A wire network of eight cells at flux 1/5 per square

1 2 3 ·
4 4 5 6
7 8 8 8

Equal digits mark the unit squares of one cell, and thin wires follow the cells' outlines. With f = 1/5 flux quanta per square, bound the lowest eigenvalue λ of (−i d/ds − a)², where a is the vector potential along a wire and junctions are Kirchhoff. In a superconductor, λ sets the Little–Parks shift of Tc.

Bounds are rounded outwards (lower ones down, upper ones up). Percentages come from the printed bounds.

From the picture's lower left corner, the junctions are at A(1, 3), B(2, 3), C(0, 2), D(1, 2), E(2, 2), F(3, 2), G(0, 1), H(1, 1), I(2, 1), J(3, 1), K(4, 1), L(1, 0). A ring of length P whose flux is δ from an integer costs at least (2πδ/P)². Share out each wire's kinetic energy among rings:

cells enclosed | wires | P | flux | level | share | share×level ≥
3 | BE BF EF | 4 | 1/5 | π²/100 | 1/4 | 0.0246
5 | EF EI FJ IJ | 4 | 1/5 | π²/100 | 1/4 | 0.0246
6 | FJ FK JK | 4 | 1/5 | π²/100 | 1/2 | 0.0493
7 | GH GL HL | 4 | 1/5 | π²/100 | 1/2 | 0.0493
8 | HI HL IJ JK KL | 8 | 3/5 | π²/100 | 1/2 | 0.0493
1, 2 | AB AC BE CD DE | 6 | 2/5 | 4π²/225 | 1/4 | 0.0438
1, 4 | AC AD CG DE EI GH HI | 8 | 3/5 | π²/100 | 1/4 | 0.0246
2, 3 | AB AD BF DE EF | 6 | 2/5 | 4π²/225 | 1/4 | 0.0438
2, 4 | AB AD BE CD CG EI GH HI | 8 | 3/5 | π²/100 | 1/4 | 0.0246
2, 4, 6, 7, 8 | AB AD BE CD CG EI FJ FK GL IJ KL | 16 | 8/5 | π²/400 | 1/4 | 0.0061
4, 5, 6, 7, 8 | CD CG DE EF FK GL KL | 12 | 8/5 | π²/225 | 1/4 | 0.0109

No wire's shares may exceed 1 in all, and each wire collects share×level from every ring through it. The phase θ is for later.

wire | cells beside it | ℓ | θ = 2πf∫x dy | share used | cost per probability
AB | 2 | 1 | 0 | 1 | 0.0438 + 0.0438 + 0.0246 + 0.0061 = 0.1183
AC | 1 | 2 | 0 | 1/2 | 0.0438 + 0.0246 = 0.0684
AD | 1, 2 | 1 | −2π/5 | 1 | 0.0246 + 0.0438 + 0.0246 + 0.0061 = 0.0991
BE | 2, 3 | 1 | −4π/5 | 1 | 0.0246 + 0.0438 + 0.0246 + 0.0061 = 0.0991
BF | 3 | 2 | −6π/5 | 1/2 | 0.0246 + 0.0438 = 0.0684
CD | 1, 4 | 1 | 0 | 1 | 0.0438 + 0.0246 + 0.0061 + 0.0109 = 0.0854
CG | 4 | 1 | 0 | 1 | 0.0246 + 0.0246 + 0.0061 + 0.0109 = 0.0662
DE | 2, 4 | 1 | 0 | 1 | 0.0438 + 0.0246 + 0.0438 + 0.0109 = 0.1231
EF | 3, 5 | 1 | 0 | 1 | 0.0246 + 0.0246 + 0.0438 + 0.0109 = 0.1039
EI | 4, 5 | 1 | −4π/5 | 1 | 0.0246 + 0.0246 + 0.0246 + 0.0061 = 0.0799
FJ | 5, 6 | 1 | −6π/5 | 1 | 0.0246 + 0.0493 + 0.0061 = 0.0800
FK | 6 | 2 | −8π/5 | 1 | 0.0493 + 0.0061 + 0.0109 = 0.0663
GH | 4, 7 | 1 | 0 | 1 | 0.0493 + 0.0246 + 0.0246 = 0.0985
GL | 7 | 2 | 0 | 1 | 0.0493 + 0.0061 + 0.0109 = 0.0663
HI | 4, 8 | 1 | 0 | 1 | 0.0493 + 0.0246 + 0.0246 = 0.0985
HL | 7, 8 | 1 | −2π/5 | 1 | 0.0493 + 0.0493 = 0.0986
IJ | 5, 8 | 1 | 0 | 1 | 0.0246 + 0.0493 + 0.0061 = 0.0800
JK | 6, 8 | 1 | 0 | 1 | 0.0493 + 0.0493 = 0.0986
KL | 8 | 4 | −8π/5 | 1 | 0.0493 + 0.0061 + 0.0109 = 0.0663

The cheapest wire bounds the whole, so λ ≥ 0.0662, set by CG. From above, London's trial state has constant modulus. If its phase winds (0, 0, 0, 1, 0, 0, 0, 1) times around the cells, its loop currents 2πj obey Kirchhoff's equations, with lengths as resistances and winding − flux as the source:

4j₁ − j₂ − j₄ = −1/5
−j₁ + 4j₂ − j₃ − j₄ = −1/5
−j₂ + 4j₃ − j₅ = −1/5
−j₁ − j₂ + 6j₄ − j₅ − j₇ − j₈ = 1 − 2/5
−j₃ − j₄ + 4j₅ − j₆ − j₈ = −1/5
−j₅ + 4j₆ − j₈ = −1/5
−j₄ + 4j₇ − j₈ = −1/5
−j₄ − j₅ − j₆ − j₇ + 8j₈ = 1 − 3/5

Thus j ≈ (−0.046096, −0.061797, −0.078505, 0.077414, −0.052225, −0.052007, −0.019597, 0.044198), and Σj×(right side) ≈ 0.12617. Times 4π², over the total length 26, this gives λ ≤ 0.1916. The windings (0, 0, 0, 1, 0, 0, 0, 0) give the next-lowest value, 0.2917.

Solving on each wire gives an exact count. The levels below k² number Σ⌊kℓ/π⌋ plus the negative pivots of the Hermitian matrix with diagonal Σ cot kℓ and off-diagonals −Σexp(iθ)/sin kℓ.

Here every kℓ is below π, so only the pivots count.

k | pivots, A to L | count
0.3888 | 5.90, 4.72, 5.47, 4.22, 6.37, 5.17, 3.98, 5.58, 4.92, 4.48, 1.27, 0.00063 | 0
0.3889 | 5.90, 4.72, 5.47, 4.22, 6.37, 5.17, 3.98, 5.57, 4.92, 4.48, 1.27, −0.0019 | 1

The count gives 0.151165 ≤ λ ≤ 0.151244. The rings reach 44% of that upper bound, and London's exceeds it by 27%.

The three methods at this and other fields:

flux f | rings' bound, best shares | λ | London's bound | windings
1/20 | 0.0203 | 0.0348 to 0.0349 | 0.0357 | (0, 0, 0, 0, 0, 0, 0, 0)
1/10 | 0.0527 | 0.107 to 0.108 | 0.129 | (0, 0, 0, 0, 0, 0, 0, 1)
1/5 | 0.0709 | 0.151165 to 0.151244 | 0.192 | (0, 0, 0, 1, 0, 0, 0, 1)
3/10 | 0.0772 | 0.178 to 0.179 | 0.332 | (0, 0, 1, 1, 0, 0, 0, 1)
2/5 | 0.0556 | 0.226 to 0.227 | 0.423 | (0, 1, 0, 1, 1, 0, 0, 1)
1/2 | 0.111 | 0.254 to 0.255 | 0.464 | (0, 1, 0, 1, 1, 0, 0, 2)